Two protons and four neutrons in the 0f7/2 shell with an attraction in J = 7 pairs alone: bounds on the lowest I = 0, T = 1 level

Two protons and four neutrons occupy one j = 7/2 orbit, a finite basis of 16 states. In MeV,
H = −n₇,
where n_J counts the pairs of angular momentum J = 0, …, 7 (isospin 1 for even J, 0 for odd). The lowest level thus has as many J = 7 pairs as its quantum numbers permit. Bound E, the lowest of the five levels with total spin I = 0 and isospin T = 1.

After allowing for any numerical error, bounds are rounded outwards (lower ones down, upper ones up). Gaps and percentages come from the printed numbers.

⟨H⟩ depends only on the mean n_J ≥ 0, so minimizing it under any conditions that every state obeys bounds E from below. There are 6·5/2 = 15 pairs, so E ≥ 15·(−1) = −15. Written as a sum over pairs, T² fixes Y = n₀ + n₂ + n₄ + n₆ at T(T + 1)/2 + 3·6·4/8 = 10. Likewise I² fixes X = 2 n₁ + 6 n₂ + 12 n₃ + 20 n₄ + 30 n₅ + 42 n₆ + 56 n₇ at I(I + 1) + 6·4·j(j + 1) = 378. These sum rules give −5.00, at n₂ = 51/7, n₄ = 19/7 and n₇ = 5.

The square of the rank-k multipole operator (k = 2, …, 7) can't be negative. Recoupled into pairs, it is G_k = 6 + 2 Σ R_k(J) n_J ≥ 0, with R_k(J) = −8(−1)^J{7/2 7/2 J; 7/2 7/2 k} (a 6j symbol). The isovector one (k ≥ 1) is G′_k = 18 + 2 (Σ_(J even) − 3 Σ_(J odd)) R_k(J) n_J ≥ 0. The SO(5) quasi-spin Casimir gives n₀ = [(6 − v)(16 − v)/4 + t(t + 1) − 2]/8 at seniority v and reduced isospin t. State counting allows (v, t) = (0, 0), (4, 0) and (6, 1), with n₀ = 11/4, 1/2 and 0, so n₀ ≤ 11/4.

Of these 14 inequalities the minimum violates three. Each step imposes the violated one that raises the bound most. Bounds come from the unrounded minima.
1. G′₁ = 18 − (126 n₀ − 354 n₁ + 102 n₂ − 234 n₃ + 46 n₄ − 18 n₅ − 42 n₆ + 294 n₇)/63 is −172/9 there. Imposing G′₁ ≥ 0 gives E ≥ −3.61, at n₀ = 107/80, n₁ ≈ 1.39, n₄ = 693/80 and n₇ ≈ 3.61. In its place, G₇ (which was −1.2) would give −4.75 and G₆ (which was −0.64) would give no gain.
2. G₅ = 6 − (6006 n₀ + 286 n₁ − 3146 n₂ + 78 n₃ + 2678 n₄ − 2178 n₅ + 742 n₆ − 98 n₇)/3003 is −4.4 there. Imposing G₅ ≥ 0 gains nothing, but moves the minimum to n₀ ≈ 0.199, n₁ ≈ 1.39, n₂ ≈ 1.63, n₄ ≈ 8.17 and n₇ ≈ 3.61.
3. G₆ = 6 + (858 n₀ − 286 n₁ − 286 n₂ + 442 n₃ − 286 n₄ + 106 n₅ − 22 n₆ + 2 n₇)/429 is −1.05 there. Imposing G₆ ≥ 0 gains nothing, but moves the minimum to n₀ ≈ 0.515, n₁ ≈ 1.39, n₂ ≈ 1.70, n₄ ≈ 7.46, n₆ ≈ 0.332 and n₇ ≈ 3.61.
4. G′₂ = 18 + (210 n₀ − 510 n₁ + 98 n₂ − 30 n₃ − 70 n₄ + 330 n₅ − 70 n₆ − 294 n₇)/105 is −1.44 there. Imposing G′₂ ≥ 0 gains nothing, but moves the minimum to n₀ ≈ 0.378, n₁ ≈ 1.39, n₂ ≈ 2.83, n₄ ≈ 5.87, n₆ ≈ 0.928 and n₇ ≈ 3.61.
Now all 14 hold, and G₅ is no longer tight. The linear program's multipliers give a certificate, in which no term after the first is negative in this sector. Using Σ n_J = 15,
H = −779/216 + (5/27) n₃ + (14/27) n₅ + (7/96) G′₁ + (59/108) (Y − 10) − (1/216) (X − 378) ≥ −779/216.
Leaving out one group at a time, the linear program falls to −4.70 without the G′_k, and can spare seniority, the even-rank G_k or the odd-rank G_k.

Trial states in this sector bound E from above. The one of seniority 0, with n_J ≈ 2.75, 0.42, 1.34, 0.97, 2.42, 1.53, 3.49, 2.08, gives E ≤ −2.08. One of greatest G₂, with n_J ≈ 1.76, 0.96, 3.01, 0.85, 2.05, 0.21, 3.18, 2.98, gives E ≤ −2.98. The best I = 0, T = 1 vector in 166 determinants (60 ms), with n_J ≈ 1.48, 0.91, 3.28, 1.00, 2.11, 0.08, 3.13, 3.01, gives E ≤ −3.00. The best vector's excess of 0.61 MeV over −3.61 comes from the certificate's terms (multiplier times value in the unrounded state), led by (7/96)·5.10 for G′₁ (61%), (5/27)·0.997 for n₃ (30%) and (14/27)·0.0835 for n₅ (7%). The other 2% is rounding.

For O of the form a†a†a† (T1) or a†a†a (T2), the three-body terms of O†O + OO† ≥ 0 cancel, which leaves 37 matrix conditions on the n_J, of size ≤ 8. Another minimum of the linear program violates 13, above all T2 at rank 3/2 and isospin 1/2. With all 37, a minimum (uncertified) has n_J ≈ 1.13, 0.84, 3.98, 0.98, 1.95, 0.00, 2.93, 3.19.
conditions | E ≥ | gap | time
sum rules | −5.00 | 217% | <1 ms
linear program | −3.61 | 66% | 2 ms
+ T1 | −3.57 | 62% | 30 ms
+ T2 | −3.19 | 21% | 60 ms
Gaps to the upper bound are shares of the 0.92 MeV of binding below −2.08, the mean energy of all T = 1 states. So −3.19 ≤ E ≤ −3.00 MeV, with the lower bound from the T2 row, whose own certificate isn't printed.

For 6 nucleons and I = 0, each isospin has its own value of Y, and so its own two lower bounds and upper bound:
T | levels | linear program | + T1, T2 | E ≤
1 | 5 | −3.61 | −3.19 | −3.00
3 | 1 | 0.00 | 0.00 | 0.01
This proves that T = 1 lies lowest, by at least 3.00 MeV.